Consistent marginals for the spin-(1, 3/2) Heisenberg bond-alternating chain with single-ion anisotropy

Each cell n ∈ ℤ has spins aₙ and bₙ of lengths 1 and 3/2 (ħ = 1), and

H = Σₙ [aₙ·bₙ − bₙ·aₙ₊₁ − 0.25 [(aᶻₙ)² + (bᶻₙ)²]].

Bound the ground-state energy per cell, e, by requiring a cluster's density matrix to look translation invariant.

Gaps and percentages come from the printed, rounded numbers, unless stated otherwise.

On the consecutive sites b₁, a₂, b₂, a₃, b₃ (written b₁…b₃), sharing each term equally among its copies gives

K = (1/2) (a₂·b₂ + a₃·b₃) − (1/2) (b₁·a₂ + b₂·a₃) − (1/8) [(aᶻ₂)² + (aᶻ₃)²] − (1/12) [(bᶻ₁)² + (bᶻ₂)² + (bᶻ₃)²],

whose translates add up to H. The lowest sectors of K begin at −4.052 for total Sᶻ = ±½ (96 states), −4.27283 for ±3/2 (81) and −3.796 for ±5/2 (57). So e ≥ −4.2729 (bounds are verified and rounded outwards). Averaged over translations, the true state has the same reduced density matrix (marginal) on b₁a₂b₂ and b₂a₃b₃, and minimizing ⟨K⟩ under that condition raises the bound to −4.2116. To see what matters, each row below requires one more operator to have the same mean on all its copies in the cluster. Each was picked for its gain and simplicity, from up to 13 tried at that step. Any last rows that gained almost nothing are left out.

operator | copies' means in the previous optimal density matrix | e ≥ | part of the full gain so far | lost if only this row is dropped (from unrounded values)
(bᶻₙ)² | 2.17, 1.88, 1.83 | −4.2285 | 72% | 59%
aₙ·bₙ | −2.10, −2.20 | −4.2159 | 93% | 5%
bₙ·aₙ₊₁ | 1.394, 1.358 | −4.2141 | 96% | 0.5%
(aₙ·bₙ)² | 5.128, 5.108 | −4.2139 | 96% | 0.5%
{bₙ·bₙ₊₁, bₙ₊₁·aₙ₊₁} (anticommutator) | 9.29, 9.15 | −4.2137 | 97% | 0.9%
bˣₙbˣₙ₊₁ + bʸₙbʸₙ₊₁ | −0.574, −0.593 | −4.2133 | 97% | 0.5%

The multipliers of these conditions add terms that cancel between translates. Rounded, they give the certificate

K′ = 0.812 a₂·b₂ + 0.188 a₃·b₃ − 0.422 b₁·a₂ − 0.578 b₂·a₃ − 0.125 (aᶻ₂)² − 0.125 (aᶻ₃)² + 0.069 (bᶻ₁)² − 0.363 (bᶻ₂)² + 0.044 (bᶻ₃)² + 0.024 (a₂·b₂)² − 0.024 (a₃·b₃)² + 0.008 {b₁·b₂, b₂·a₂} − 0.008 {b₂·b₃, b₃·a₃} + 0.033 (bˣ₁bˣ₂ + bʸ₁bʸ₂) − 0.033 (bˣ₂bˣ₃ + bʸ₂bʸ₃).

The lowest sectors of K′ begin at −4.2130 for total Sᶻ = ±½, −4.2134 for ±3/2 and −3.678 for ±5/2. So e ≥ −4.2134. The last row's −4.2133 uses the multipliers before rounding, and the full −4.2116 uses all the conditions, in separate certificates.

Matrix-product states of bond dimension χ give e ≤ −4.132 (χ = 2), −4.188 (χ = 4), −4.1907 (χ = 8) and −4.1908 (χ = 16 to 32). The best product state found has −3.8125, so the correlation energy is about 0.3783. The table's three lower bounds impose no condition, equal means for the terms of H, and equal marginals. The gap from the third to −4.1908 is given relative to the correlation energy.

best cluster tried of each length | states | no condition | terms of H | marginals | gap | time
b₁a₂b₂ | 48 | −4.363 | −4.305 | −4.305 | 30% | 0.08 s
a₁…b₂ | 144 | −4.306 | −4.304 | −4.304 | 30% | 0.1 s
b₁…b₃ | 576 | −4.2729 | −4.2141 | −4.2116 | 5.5% | 1 s
b₁…a₄ | 1728 | −4.289 | −4.205 | −4.1990 | 2.2% | 10 s

Hence −4.1990 ≤ e ≤ −4.1908. The lower bound comes from the marginals on b₁…a₄, by a separate certificate that is not printed. On b₁…a₄, operators outside H close 42% of the gap left at −4.205.

uncertified mean | optimum on 5 spins | on 6 | trial state
aₙ·bₙ | −2.140 | −2.129 | −2.106
bₙ·aₙ₊₁ | 1.376 | 1.364 | 1.363
(aᶻₙ)² | 0.865 | 0.878 | 0.892
(bᶻₙ)² | 1.917 | 1.949 | 1.995
(aₙ·bₙ)² | 5.112 | 5.079 | 5.008
{bₙ·bₙ₊₁, bₙ₊₁·aₙ₊₁} | 9.234 | 9.001 | 8.681
bˣₙbˣₙ₊₁ + bʸₙbʸₙ₊₁ | −0.586 | −0.501 | −0.384

The optimum has entropy 1.63 bits on b₁…b₃ but 1.90 on b₁a₂b₂, a drop that no translation-invariant state can have. On b₁…a₄ the drop is 0.32 bits.

With coefficient g on O = (aᶻₙ)² + (bᶻₙ)², equal marginals within b₁…b₃ and freshly optimized trial states with χ ≤ 16 give:

g | e ≥ | e ≤ | product state | gap | ⟨O⟩ at the optimum | in the trial state
−0.125 | −3.882 | −3.839 | −3.406 | 9.9% | 2.461 | 2.713
−0.25 | −4.2116 | −4.1908 | −3.8125 | 5.5% | 2.782 | 2.888
−0.375 | −4.570 | −4.557 | −4.219 | 3.8% | 2.930 | 2.977
−0.5 | −4.9413 | −4.9336 | −4.6250 | 2.5% | 3.008 | 3.032
−0.75 | −5.7048 | −5.7008 | −5.4375 | 1.5% | 3.089 | 3.098